Ground-state bootstrap of two coupled Kerr oscillators with three-photon driving

Bosonic modes a and b have, with no cut-off on the number of quanta,
  H = a†²a² − a†a − 0.25(a†³ + a³) + b†²b² − b†b − 0.25(b†³ + b³) − (a†b† + ab).
Bound its lowest eigenvalue E₀ on both sides.

Bounds, including derived ones, are rounded outwards (lower ones down, upper ones up). Widths and growth factors come from the printed numbers, and keep two significant digits.

H conserves a†a − b†b modulo 3. Means are taken in a ground state, averaged over all phase rotations that fix H, (a, b) → (b, a) and complex conjugation, so they are real. The equations of motion are
  [a, H] = 2a†a² − 0.75a†² − a − b†
  [b, H] = 2b†b² − 0.75b†² − a† − b
Stationarity, ⟨[O, H]⟩ = 0, gives
  O = ab: 2⟨a†a²b⟩ + 2⟨b†ab²⟩ − 0.75⟨b†a²⟩ − 0.75⟨b†²a⟩ − ⟨a†a⟩ − 2⟨ab⟩ − ⟨b†b⟩ − 1 = 0
  O = a³: 6⟨a†a⁴⟩ − 2.25⟨a†²a²⟩ + 3⟨a³⟩ − 3⟨b†a²⟩ − 4.5⟨a†a⟩ − 1.5 = 0
  O = b³: 6⟨b†b⁴⟩ − 2.25⟨b†²b²⟩ − 3⟨b†²a⟩ + 3⟨b³⟩ − 4.5⟨b†b⟩ − 1.5 = 0
No operator lowers the ground energy, so ⟨O†[H, O]⟩ ≥ 0:
  O = a: −2⟨a†²a²⟩ + 0.75⟨a³⟩ + ⟨a†a⟩ + ⟨ab⟩ ≥ 0
  O = a†: 2⟨a†²a²⟩ − 0.75⟨a³⟩ + 3⟨a†a⟩ − ⟨ab⟩ − 1 ≥ 0
  O = a†a: 2.25⟨a³⟩ + ⟨ab⟩ ≥ 0
  O = a†b: 2⟨a†²b†a²b⟩ − 2⟨a†b†²ab²⟩ − 0.75⟨b†a³b⟩ + 0.75⟨a†ab³⟩ + ⟨a†a²b⟩ + 4⟨a†b†ab⟩ − ⟨b†ab²⟩ − 2⟨b†²b²⟩ + 0.75⟨b³⟩ + 2⟨ab⟩ ≥ 0

For a short certificate, H equals −5.8 + Σ v†Gv, where the positive pivots of G's Gaussian elimination show that it is a sum of squares:
  v = (ab, b†b, a†a, 1), G = [0.28, 0.27, 0, −1.051; 0.27, 0.33, −0.195, −0.7785; 0, −0.195, 0.66, −0.939; −1.051, −0.7785, −0.939, 5.51], pivots ≈ 0.28, 0.070, 0.11, 0.079
    v†Gv = 0.66a†²a² − 0.11a†b†ab + 0.27(a†b†²b + b†ab²) + 0.33b†²b² − 1.218a†a − 1.051(a†b† + ab) − 1.227b†b + 5.51
  v = (a², b, a†), G = [0.34, −0.039, −0.25; −0.039, 0.017, 0.021; −0.25, 0.021, 0.19], pivots ≈ 0.34, 0.013, 0.0015
    v†Gv = 0.34a†²a² − 0.25(a†³ + a³) − 0.039(a†²b + b†a²) + 0.19a†a + 0.021(a†b† + ab) + 0.017b†b + 0.19
  v = (b², a†b, a, b†), G = [0.67, −0.27, −0.1, −0.25; −0.27, 0.11, 0.039, 0.1; −0.1, 0.039, 0.028, 0.03; −0.25, 0.1, 0.03, 0.1], pivots ≈ 0.67, 0.0012, 0.012, 5.9×10⁻⁴
    v†Gv = 0.11a†b†ab − 0.27(a†b†²b + b†ab²) + 0.67b†²b² + 0.039(a†²b + b†a²) − 0.25(b†³ + b³) + 0.028a†a + 0.03(a†b† + ab) + 0.21b†b + 0.1
So E₀ ≥ −5.8.

By themselves, squares O†O with O above degree 2 add nothing, since their leading terms can't cancel. They count in the rows that impose both ⟨O†O⟩ ≥ 0 and ⟨O†[H, O]⟩ ≥ 0. The table has the least and greatest ⟨H⟩ that the constraints allow, for all O up to a degree, from exactly checked semidefinite duals. The width between them is relative to 0.947, the best upper bound's gain over the best coherent state, whose energy is about −3.341.

constraints | free moments | lower | upper | width | seconds
squares only | 8 | −5.190 | none | — | 0.02
both, degree 2 | 12 | −5.190 | −0.683 | 4.8 | 0.06
both, degree 3 | 29 | −4.364 | −2.303 | 2.2 | 0.1
both, degree 4 | 52 | −4.28831 | −3.998 | 0.31 | 0.5
both, degree 5 | 78 | −4.287823869 | −4.28757 | 2.7×10⁻⁴ | 4
both, degree 6 | 121 | −4.287823827 | −4.287823826 | 1.1×10⁻⁹ | 27

A trial state with 30 oscillator states a mode gives E₀ ≤ −4.287823826. With constraints left out at degree 5, each bound's distance from the opposite end of the best interval, [−4.287823827, −4.287823826], grows by the factor in brackets:

restriction | lower | upper
O above degree 2 only annihilates | −4.768 (×1.1×10⁷) | −2.084 (×8700)
O above degree 2 has at most one creation operator | −4.2952 (×1.7×10⁵) | −3.885 (×1600)
no O above degree 2 mixes modes | −4.318 (×7.0×10⁵) | −2.220 (×8100)
⟨O†[H, O]⟩ ≥ 0 only to degree 4, stationarity kept | −4.2878250 (×27) | −4.158 (×510)
⟨O†O⟩ only to degree 4 | −4.2878289 (×120) | −4.223 (×260)

With ⟨H⟩ at most the trial state's energy, the constraints bound other means, beside uncertified values.

mean of | certified at degree 5 | an optimum with squares only
a†a | [1.51330, 1.51331] | 1.84
a†²a² | [1.49309, 1.49310] | 2.16
a†b† + ab | [3.10551, 3.10552] | 3.60
a†b†ab | [2.70883, 2.70884] | 4.01

The best coherent state, rounded to a = 1.2 and b = 1.2, gives E₀ ≤ −3.340. On the Fock states |0, 0⟩, |1, 1⟩, |1, 4⟩, |2, 2⟩, |3, 3⟩,
  H = [0, −1, 0, 0, 0; −1, −2, −0.5√6, −2, 0; 0, −0.5√6, 7, 0, 0; 0, −2, 0, 0, −3; 0, 0, 0, −3, 6],
and the vector (0.26, 1, 0.11, 0.7, 0.21) gives E₀ ≤ −3.79. The ratio ⟨a†²a²⟩/⟨a†a⟩² is in [0.6519, 0.6520], so the number distribution is narrower than Poisson's. The covariance of a†a and b†b is positive, in [0.41872, 0.41877].